Certified correlations of the spin-(3/2, ½, ½) Heisenberg diamond chain with bonds between its nodes

Each cell n ∈ ℤ has spins aₙ, bₙ and cₙ of lengths 3/2, ½ and ½ (ħ = 1), and

H = Σₙ [aₙ·bₙ + aₙ·cₙ + bₙ·aₙ₊₁ + cₙ·aₙ₊₁ + 2 bₙ·cₙ + aₙ·aₙ₊₁].

Bound the mean of O = aₙ·bₙ, averaged over n, in every ground state, and then other correlations.

Bounds, including those on probabilities, are rounded outwards (lower ones down, upper ones up). Widths and probabilities come from the printed bounds.

The spectrum of O runs from −1.25 to 0.75. A matrix-product state of bond dimension χ = 48 has energy at most U = −4.3278 per cell. A ground state of H is a trial state for H + tΣₙO, so if that operator's energy is at least L(t), then t⟨O⟩ ≥ L(t) − U.

Averaged over translations, any state's density matrix on the consecutive sites a₁, b₁, c₁, a₂, b₂, c₂, a₃, b₃, c₃ (written a₁…c₃) has equal marginals on its first and last six spins. Minimizing the energy over all such matrices, at round values of t picked with hindsight from the optimization below, gives:

t | L(t) | ⟨O⟩
−2 | −5.542 | ≤ 0.608
−1 | −4.890 | ≤ 0.563
−0.5 | −4.626 | ≤ 0.597
0.2 | −4.5274 | ≥ −0.998
0.5 | −4.673 | ≥ −0.691
1 | −5.107 | ≥ −0.780

With t optimized for each side, and shown rounded, the interval closes as follows. Each row rests on separate certificates, which are not printed. At infinite t, H drops out, which leaves a bound on O alone, such as an end of its spectrum. Widths are fractions of the operator's spectral range.

best cluster tried of each length, by L(0) | L(0) | best t (lower, upper) | ⟨O⟩ | width | time
a₁…a₂ | −5.25001 | ∞, −∞ | −1.25 to 0.75 | 100% | 0.1 s
a₁…b₂ | −5.25001 | 3.08, −∞ | −1.196 to 0.75 | 97% | 0.2 s
a₁…c₂ | −5.25001 | 3.072, −∞ | −1.196 to 0.75 | 97% | 0.2 s
a₁…a₃ | −4.50001 | 0.503, −0.834 | −0.726 to 0.587 | 66% | 0.7 s
a₁…b₃ | −4.50001 | 0.512, −0.866 | −0.719 to 0.576 | 65% | 1 s
a₁…c₃ | −4.50001 | 0.518, −0.842 | −0.689 to 0.559 | 62% | 4 s

Without any U, a₁…c₃ allows −1.25 to 0.75; with U = −2.74999 (χ = 1), −1.25 to 0.75; with U = −3.74999 (χ = 2), −1.226 to 0.75; with U = −4.218 (χ = 4), −0.868 to 0.658; with U = −4.298 (χ = 8), −0.744 to 0.592.

The same method bounds other means. The last two columns, from the density matrix that gives L(0) and from the trial state, are uncertified.

operator | spectral range | proved on a₁…c₃ | width | at L(0) | trial state
aₙ·bₙ | 2 | −0.689 to 0.559 | 62% | 0.000 | 0.000
bₙ·cₙ | 1 | −0.75 to −0.605 | 15% | −0.750 | −0.750
aₙ·aₙ₊₁ | 6 | −3.001 to −2.709 | 4.9% | −3.000 | −2.828
aₙ·aₙ₊₂ | 6 | 1.561 to 2.25 | 11% | 2.250 | 1.873

These averages over n have consequences. The spins aₙ and bₙ add up to 1 with mean probability 9.5 to 72.0%. The spins bₙ and cₙ are entangled for at least some n, as −0.605 < −0.25, the limit for separable states, and form a singlet with mean probability 85.5 to 100.0%. The spins aₙ and aₙ₊₁ are entangled for at least some n, as −2.709 < −2.25. The sign of ⟨aₙ·bₙ⟩ stays open.